The ground-state spin of spins 2 on a 3×4 grid

All 12 sites have spin s = 2. H = Σ J Sᵢ·Sⱼ over 17 bonds:
J = 1 on 2–3, 2–6, 3–7, 5–6, 6–10, 7–8, 7–11, 10–11
J = −1 on 1–2, 1–5, 3–4, 4–8, 5–9, 6–7, 8–12, 9–10, 11–12
Without diagonalizing, which total spin from 0 to 24 has the least energy E(S)? M is the total Sᶻ.

Bounds are rounded outwards (lower ones down, upper ones up). Differences and the percentage come from the printed bounds.

Lieb–Mattis fails on the loop 2–3–7–6–2, with its 3 antiferromagnetic bonds. A best collinear state turns 3, 4, 6, 8, 11, 12 down and frustrates 6–7, for an energy −68 + 2×4 = −60 and |M| = 0.

S(A) sums the spins on the sites A, and a ⊗ b → c gives the sizes of two spins and of their sum. In a coupled state Sᵢ acts as gᵢS(A) (projection theorem), with g = 1 at first. Joining A to B adds the energy K times the product S(A)·S(B), where K = Σ J gᵢgⱼ over the bonds between them:
  Align S(1,2,5,10) to 8: g = 1/4, inner bonds −2×1×4 = −8.
  Align S(3,4,8,11) to 8: g = 1/4, inner bonds −2×1×4 = −8.
  S(1,2,5,10) with S₆, 8 ⊗ 2 → 6: product (42 − 72 − 6)/2 = −18, K = 3×1×(1/4) = 0.75, energy −13.5; g scales by (72 − 18)/42 = 9/7 and −2/7.
  S(1,2,5,6,10) with S₉, 6 ⊗ 2 → 8: product (72 − 42 − 6)/2 = 12, K = −2×1×(9/28) = −9/14, energy −54/7; g scales by (42 + 12)/72 = 3/4 and 1/4.
  S(3,4,8,11) with S₇, 8 ⊗ 2 → 6: product (42 − 72 − 6)/2 = −18, K = 3×1×(1/4) = 0.75, energy −13.5; g scales by (72 − 18)/42 = 9/7 and −2/7.
  S(3,4,7,8,11) with S₁₂, 6 ⊗ 2 → 8: product (72 − 42 − 6)/2 = 12, K = −2×1×(9/28) = −9/14, energy −54/7; g scales by (42 + 12)/72 = 3/4 and 1/4.
  S(1,2,5,6,9,10) with S(3,4,7,8,11,12), 8 ⊗ 8 → 0: product (0 − 72 − 72)/2 = −72, K = 2×1×(27/112)×(27/112) − 1×(−3/14)×(−3/14) = 9/128, energy −5.0625.
So min E ≤ −2×8 − 2×13.5 − 2×54/7 − 5.0625 = −7111/112, with S = 0. A matrix-product state certifies E(0) ≤ −65.109. Any sector with a lower bound above that is out.

Split H − 6M into solvable pieces, whose minima add up to a lower bound. M′ is a piece's own M:
  −S₁·S₂ is least at 2 ⊗ 2 → 4: −4; likewise S₃·S₄, S₉·S₁₀ and S₁₁·S₁₂
  −S₁·S₅ is least at 2 ⊗ 2 → 4: −4; likewise S₄·S₈, S₅·S₉ and S₈·S₁₂
  S₂·S₃ − 3M′ is least at 2 ⊗ 2 → 2: −3 − 3×2 = −9; likewise S₁₀·S₁₁
  0.5 S₂·S₆ − M′ is least at 2 ⊗ 2 → 1: 0.5×(−5) − 1×1 = −3.5; likewise S₃·S₇, S₆·S₁₀ and S₇·S₁₁
  −S₆·S₇ is least at 2 ⊗ 2 → 4: −4
  0.5 S₆·S(2,5) − 2M′ is least at 2 ⊗ 4 → 3: 0.5×(−7) − 2×3 = −9.5; likewise S₆·S(5,10), S₇·S(3,8) and S₇·S(8,11)
Bonds in several pieces get their full J: 2×0.5 = 1 on 2–6, 5–6 (and bonds equivalent by symmetry). The pieces' fields total 0 on 1, 4, 9, 12; 3 + 2 + 1 = 6 on 2, 3, 10, 11; 2×2 = 4 on 5, 8; 2×2 + 2×1 = 6 on 6, 7. The field missing on single spins costs at most 4×6×2 + 2×2×2 = 56. The sum is −4×4 − 4×4 − 2×9 − 4×3.5 − 4 − 4×9.5 − 56 = −162, so at M = S, E(S) ≥ −162 + 6S. That reaches −65.109 at S ≈ 16.15, and excludes S ≥ 17.

A moment bound minimizes ⟨H⟩ requiring only ⟨O†O⟩ ≥ 0 for spin polynomials O of a given degree (at degree 3, scalars and vectors on connected sites), and that S² acts as S(S+1) in the moments used. Optimality adds two facts about a sector's lowest state: ⟨[H, Sᵢ·Sⱼ×Sₖ]⟩ = 0, and ⟨[O, [H, O]]⟩ ≥ 0 for O = Σ c Sᵢ·Sⱼ. Certified bounds on E(S) (costs are for S = 0), with a dash where one wasn't run:
S | multiplets | degree 1 (22 moments, <0.1 s) ≥ | degree 2 (621, 0.5 s) ≥ | + optimality (621, 0.8 s) ≥ | + degree 3 (2481, 6 s) ≥ | trial ≤
0 | 383,251 | −90.002 | −65.217 | −65.196 | −65.113 | −65.109
1 | 1,106,886 | −90.230 | −65.211 | −65.192 | −65.095 | −65.085
2 | 1,709,566 | −90.383 | −65.187 | −65.166 | −65.049 | –
3 | 2,134,286 | −90.491 | −65.136 | −65.111 | −64.971 | –
4 | 2,353,626 | −90.547 | −65.047 | – | – | –
5 | 2,371,666 | −90.545 | −64.912 | – | – | –
6 | 2,219,426 | −90.478 | −64.720 | – | – | –
7 | 1,945,581 | −90.341 | −64.459 | – | – | –
8 | 1,605,251 | −90.126 | −64.118 | – | – | –
9 | 1,249,666 | −89.826 | −63.682 | – | – | –
10 | 918,786 | −89.429 | −63.131 | – | – | –
11 | 637,846 | −88.926 | −62.437 | – | – | –
12 | 417,626 | −88.300 | −61.561 | – | – | –
13 | 257,346 | −87.534 | −60.447 | – | – | –
14 | 148,786 | −86.604 | −59.028 | – | – | –
15 | 80,366 | −85.484 | −57.233 | – | – | –
16 | 40,326 | −84.136 | −54.960 | – | – | –
The spins not listed are already excluded.

Degree 1 removes none; degree 2 removes S = 4 to 16; optimality removes none; degree 3 removes S = 1, 2 and 3. E(0) is enclosed to 0.004 (0.0061% of 65.109). So the ground state has S = 0, as the collinear state suggests. The lowest level of another spin lies between −65.095 + 65.109 = 0.014 and −65.085 + 65.113 = 0.028 higher. In H − hM, no higher spin crosses before h = 0.014.

Uncertified, symmetrized ⟨Sᵢ·Sⱼ⟩ at S = 0 in the last relaxation (trial state in brackets), for one bond of each symmetry class: 3.92 (3.92) on 1–2, 3.94 (3.94) on 1–5, −4.62 (−4.62) on 2–3, −4.33 (−4.34) on 2–6, −4.57 (−4.57) on 5–6, −2.04 (−2.04) on 6–7.